Quantum bond vibrations in p-terphenyl, C₁₈H₁₄

In a Su–Schrieffer–Heeger model without Coulomb terms, 18 π electrons in all, each of spin ½, move on 18 carbon atoms, bonded along 1–2–3–4–5–6–7–8–9–10–11–12–7, 1–6, 10–13–14–15–16–17–18–13. The one-electron matrix h has −t on each of the 20 bonds, and each t is the coordinate of its own untruncated oscillator, with the potential (t − 1)²/κ and the quantum ω. In units of an unstrained bond's hopping, κ = 0.8 and ω = 0.1. Enclose the ground energy E, counted from the free oscillators' zero-point energy.

Bounds are rounded outwards (lower ones down, upper ones up), and both terms of a bond's energy are rounded so as to lower it. The tables' gaps come from the printed numbers.

At t = 1, det(x + h) = (x − 1)⁴(x + 1)⁴(x⁵ − 8x³ + 2x² + 15x − 8)(x⁵ − 8x³ − 2x² + 15x + 8). The occupied Hückel levels are −2.348, −2.154, −1.845, −1.447, −1.000, −1.000, −1.000, −1.000, −0.593, which before rounding give −24.772. A Lewis structure that doubles 1–6, 2–3, 4–5, 7–12, 8–9, 10–11, 13–18, 14–15, 16–17, at t = 1.8, gives E ≤ −9·2.8 = −25.2.

At any geometry the electrons' energy is at least −tr|X|, with X = h − μ, and tr|X| ≤ tr(A + XA⁻¹X)/2 for every matrix A > 0. That is quadratic in the t's, so H lies above a set of softened harmonic oscillators. For μ = 0 and a diagonal A, each atom adds −A/2. A bond gains −ct², with c the mean of 1/A on its two atoms, and its ground energy is −c/(1 − κc) + (ω/2)(√(1 − κc) − 1).
A = 2.3, as in McClelland's bound, gives E ≥ −18·1.15 − 20(0.6667 + 0.0097) = −34.228. Better, take A = 2.2 on the 14 atoms with two bonds and 2.6 on the four atoms with three bonds:
ten bonds of type 2–2: c = 5/11, 1 − κc = 7/11, energy −0.7143 − 0.0102
eight bonds of type 2–3: c = 60/143, 1 − κc = 95/143, energy −0.6316 − 0.0093
two bonds of type 3–3: c = 5/13, 1 − κc = 9/13, energy −0.5556 − 0.0084
So E ≥ −(14·2.2 + 4·2.6)/2 − 10·0.7245 − 8·0.6409 − 2·0.564 = −34.1002.

From above, relaxing the bonds to t = 1 + κp, with p the bond order, moves the levels to −3.44, −3.19, −2.84, −2.09, −1.55, −1.54, −1.54, −1.51, −0.96, at an elastic cost of 6.294. From the unrounded levels, that determinant gives E ≤ −31.048, and mixing in states with one phonon and one electron–hole pair gives E ≤ −31.113 (40 ms). The unrounded levels' HOMO–LUMO gap goes from 1.185 to 1.925. The tables give upper minus lower bound relative to the upper bound's gain over Hückel, here 6.341. The choice A = |X|, with μ at the Fermi level, makes the inequality exact at one geometry. At the relaxed one its diagonal is 1.99, 2.05, 2.02, 2.05, 1.99, 2.30, 2.27, 2.00, 2.00, 2.27, 2.00, 2.00, 2.30, 1.99, 2.05, 2.02, 2.05, 1.99. The first two rows are worked above, and each later bound is a separate certificate with a full matrix A.
A | E ≥ | gap
a number | −34.228 | 49%
by number of bonds | −34.1002 | 47%
|X| with every t ≈ 1.50 | −31.388 | 4.3%
|X| at the relaxed geometry | −31.309 | 3.1%
optimized (20 ms) | −31.307 | 3.1%

At the relaxed geometry the comparison potential touches the true one and is convex, so for classical nuclei that geometry is the global minimum (to 10⁻⁶ in energy). The optimized A leaves frequencies of 0.68 to 0.83 times ω. Against the determinant it loses 0.259, 0.68% of that in the potential's minimum and 99.32% in zero-point energy, while the phonon admixture gains 0.065. Uncertified:
bonds | Hückel p | relaxed t | mean t in the lower bound
1–2, 4–5, 14–15, 17–18 | 0.68 | 1.54 | 1.54
1–6, 5–6, 13–14, 13–18 | 0.62 | 1.50 | 1.50
2–3, 3–4, 15–16, 16–17 | 0.66 | 1.53 | 1.52
6–7, 10–13 | 0.37 | 1.26 | 1.26
7–8, 7–12, 9–10, 10–11 | 0.61 | 1.50 | 1.49
8–9, 11–12 | 0.69 | 1.55 | 1.55

one change | range of relaxed t | E ≥, relaxed A | E ≥, optimized A | E ≤ | gap
ω = 0.03 | as above | −31.127 | −31.127 | −31.068 | 0.94%
ω = 0.3 | as above | −31.829 | −31.814 | −31.226 | 9.1%
ω = 0.5 | as above | −32.349 | −32.307 | −31.324 | 15%
ω = 1 | as above | −33.648 | −33.495 | −31.522 | 29%
κ = 0.1 | 1.04 to 1.07 | −25.596 | −25.596 | −25.566 | 3.8%
κ = 0.2 | 1.07 to 1.14 | −26.418 | −26.417 | −26.359 | 3.7%
κ = 0.3 | 1.11 to 1.21 | −27.237 | −27.236 | −27.152 | 3.5%
κ = 1.2 | 1.36 to 1.82 | −34.551 | −34.548 | −34.282 | 2.8%
κ = 1.5 | 1.42 to 2.03 | −36.977 | −36.973 | −36.660 | 2.6%